Temple's bound for H₉⁸⁺ as a piece of the square lattice

Nuclei 1–9, each of charge 1, are fixed in the xy plane at (0,0), (0,1), (0,2), (1,2), (2,2), (2,3), (2,4), (3,4) and (4,4), in units of 0.8. An electron in ℝ³, at distances r₁, …, r₉ from them, has H = −½Δ − 1/r₁ − … − 1/r₉ in atomic units. We enclose its ground energy E from a trial function's mean ⟨H⟩ and variance σ².

Bounds are rounded outwards (lower ones down, upper ones up), and gaps come from the printed numbers. Each basis's ⟨H⟩ and Eckart's numerator are rounded up, and ρ and Eckart's denominator down.

The point group C₂v makes the sites within {1,9}, {2,8}, {3,7} and {4,6} equivalent. The distances, which the sums use unrounded, are
site | to 1,9 | to 2,8 | to 3,7 | to 4,6 | to 5 | others' charge/distance, summed | ⟨H⟩ in its 1s orbital
1 | 4.53 | 0.8, 4 | 1.6, 3.58 | 1.79, 2.88 | 2.26 | 3.97 | −3.89
2 | 0.8, 4 | 3.39 | 0.8, 2.88 | 1.13, 2.26 | 1.79 | 5.28 | −4.61
3 | 1.6, 3.58 | 0.8, 2.88 | 2.26 | 0.8, 1.79 | 1.6 | 5.38 | −4.77
4 | 1.79, 2.88 | 1.13, 2.26 | 0.8, 1.79 | 1.13 | 0.8 | 6.17 | −5.27
5 | 2.26 (×2) | 1.79 (×2) | 1.6 (×2) | 0.8 (×2) | – | 5.75 | −5.09

The ground state has no node, so the group leaves it unchanged, and all trial functions below are invariant too. If ρ is at most the next level of that symmetry, then ⟨(H−E)(H−ρ)⟩ ≥ 0, so E ≥ ⟨H⟩ − σ²/(ρ − ⟨H⟩) once ⟨H⟩ < ρ. Birman–Schwinger with N Sturmian shells on each of the 9 sites and a bounded tail certifies these floors under the first three such levels:
N | lowest | second | third | time
2 | −8.21 | −7.54 | −7.03 | 60 ms
4 | −6.61 | −5.31 | −4.63 | 70 ms
6 | −6.42 | −4.89 | −4.35 | 0.2 s
8 | −6.40 | −4.80 | −4.30 | 0.6 s
11 | −6.384 | −4.770 | −4.278 | 4.3 s
So take ρ = −4.77.

As a first trial function u, add up
−e^(−0.4rᵢ²) for i = 1,9;
e^(−0.4rᵢ²) + 3e^(−3rᵢ²) for i = 2,8;
−2e^(−0.4rᵢ²) + 3e^(−3rᵢ²) for i = 3,7;
5e^(−0.4rᵢ²) + 10e^(−3rᵢ²) for i = 4,6;
−3e^(−0.4r₅²) + 7e^(−3r₅²).
With T = −½Δ and V = T − H, normalized u has ⟨T⟩ = 1.58, ⟨V⟩ = 7.86, ‖Tu‖² = 6.67, 2⟨Tu,Vu⟩ = 31.81 and ⟨V²⟩ = 66.61. So ⟨H⟩ is in [−6.28, −6.27] and σ² = ‖Hu‖² − ⟨H⟩² ≈ 6.67 − 31.81 + 66.61 − 39.37, from unrounded integrals, is at most 2.12, which gives E ≥ −6.28 − 2.12/1.5 ≥ −7.70.

Now give each site Gaussians with exponents 0.08×2.5ʲ, j = 0–31 for s, 1–10 for p, 1–6 for d and 2–4 for f, and keep their combinations of that symmetry; the interval integrals take 44 s. Temple uses the Ritz vector, and Lehmann's bound is Temple's maximized over the basis, which grows in j or in angular momentum, whichever gives the smaller σ². The split is the percentage of σ² within 0.06 of a site, from 0.06 to 0.6, and beyond 0.6 (uncertified).
basis | size | ⟨H⟩ | σ² ≤ | split | Temple | Lehmann | its gap/(−E)
s, j≤3 | 20 | −6.297 | 1.87 | 35/53/12 | −7.53 | −7.42 | 18%
s, j≤6 | 35 | −6.373 | 0.749 | 79/19/2 | −6.85 | −6.81 | 6.9%
s, j≤10 | 55 | −6.374 | 0.192 | 63/30/7 | −6.50 | −6.49 | 1.8%
s, j≤15 | 80 | −6.3743 | 0.0862 | 19/65/16 | −6.429 | −6.422 | 0.75%
sp, j≤15 | 170 | −6.3785 | 0.0213 | 62/28/10 | −6.392 | −6.391 | 0.20%
sp, j≤20 | 195 | −6.37859 | 0.00952 | 16/62/22 | −6.3846 | −6.3839 | 0.083%
spd, j≤20 | 279 | −6.378961 | 0.00138 | 94/4/2 | −6.37982 | −6.37981 | 0.013%
spd, j≤25 | 304 | −6.378961 | 0.000224 | 62/27/11 | −6.37911 | −6.37909 | 0.0020%
spd, j≤31 | 334 | −6.3789619 | 9.92×10⁻⁵ | 15/60/25 | −6.379024 | −6.379013 | 0.00080%
spdf, j≤31 | 388 | −6.3789628 | 6.12×10⁻⁵ | 18/57/25 | −6.379001 | −6.378998 | 0.00055%
In the last row Temple's bound is 6.12×10⁻⁵/1.61 ≈ 3.8×10⁻⁵ under ⟨H⟩, and beats the Sturmian floor −6.384.

Raising the top exponent from 7.3×10⁶ to 7.1×10⁸ divides σ² by 6.2 and lifts Temple's bound by 0.00071, while the unrounded ⟨H⟩ moves by less than 10⁻⁹. A missing cusp costs variance in proportion to (charge × ψ)² at the site. The best ψ has |ψ| = 0.072 at {1,9}, |ψ| = 0.26 at {2,8}, |ψ| = 0.38 at {3,7}, |ψ| = 0.74 at {4,6} and |ψ| = 0.65 at {5}, which, counting every site, predicts shares of <1%, 7%, 15%, 56% and 22% (rounded to total 100%); within 0.06 of the sites, the row spd, j≤20 has <1%, 7%, 15%, 56% and 22% (rounded to total 100%).

Leaving out some of the 388 functions moves the two unrounded bounds as follows:
left out | ⟨H⟩ rises by | Lehmann falls by
j>10 | 6.1×10⁻⁶ | 0.075
exponents up to 0.2 | 2.1×10⁻⁶ | 1.2×10⁻⁵
p | 0.00017 | 0.0047
d | 0.00022 | 0.0027
f | 8.3×10⁻⁷ | 1.5×10⁻⁵
those on {1,9} | 0.00011 | 0.00047
those on {2,8} | 0.0015 | 0.0024
those on {3,7} | 0.0028 | 0.0095
those on {4,6} | 0.013 | 0.11
those on {5} | 0.0039 | 0.0095

The second level's floor from N = 2, −7.54, is under E itself and can't serve as ρ. With ρ = −5.31 from N = 4, Temple's last gap would be 5.7×10⁻⁵ in place of 3.8×10⁻⁵. Ignoring symmetry, ρ couldn't exceed the first excited level, about −5.589 (uncertified), which would widen the gap at least 2.0-fold. Lehmann's method with two levels under ρ = −4.28 gives E ≥ −6.378990. Its floor for the second level of this symmetry, with the second Ritz value, puts that level in [−4.75931, −4.75918], which is [1.61965, 1.61981] above E. By Eckart's inequality, at most (⟨H⟩ − E)/(ρ − E) ≤ 2.8×10⁻⁵/1.60 ≤ 1.8×10⁻⁵ of the last Ritz vector's squared norm lies outside the true state. Altogether −6.37899 ≤ E ≤ −6.3789628.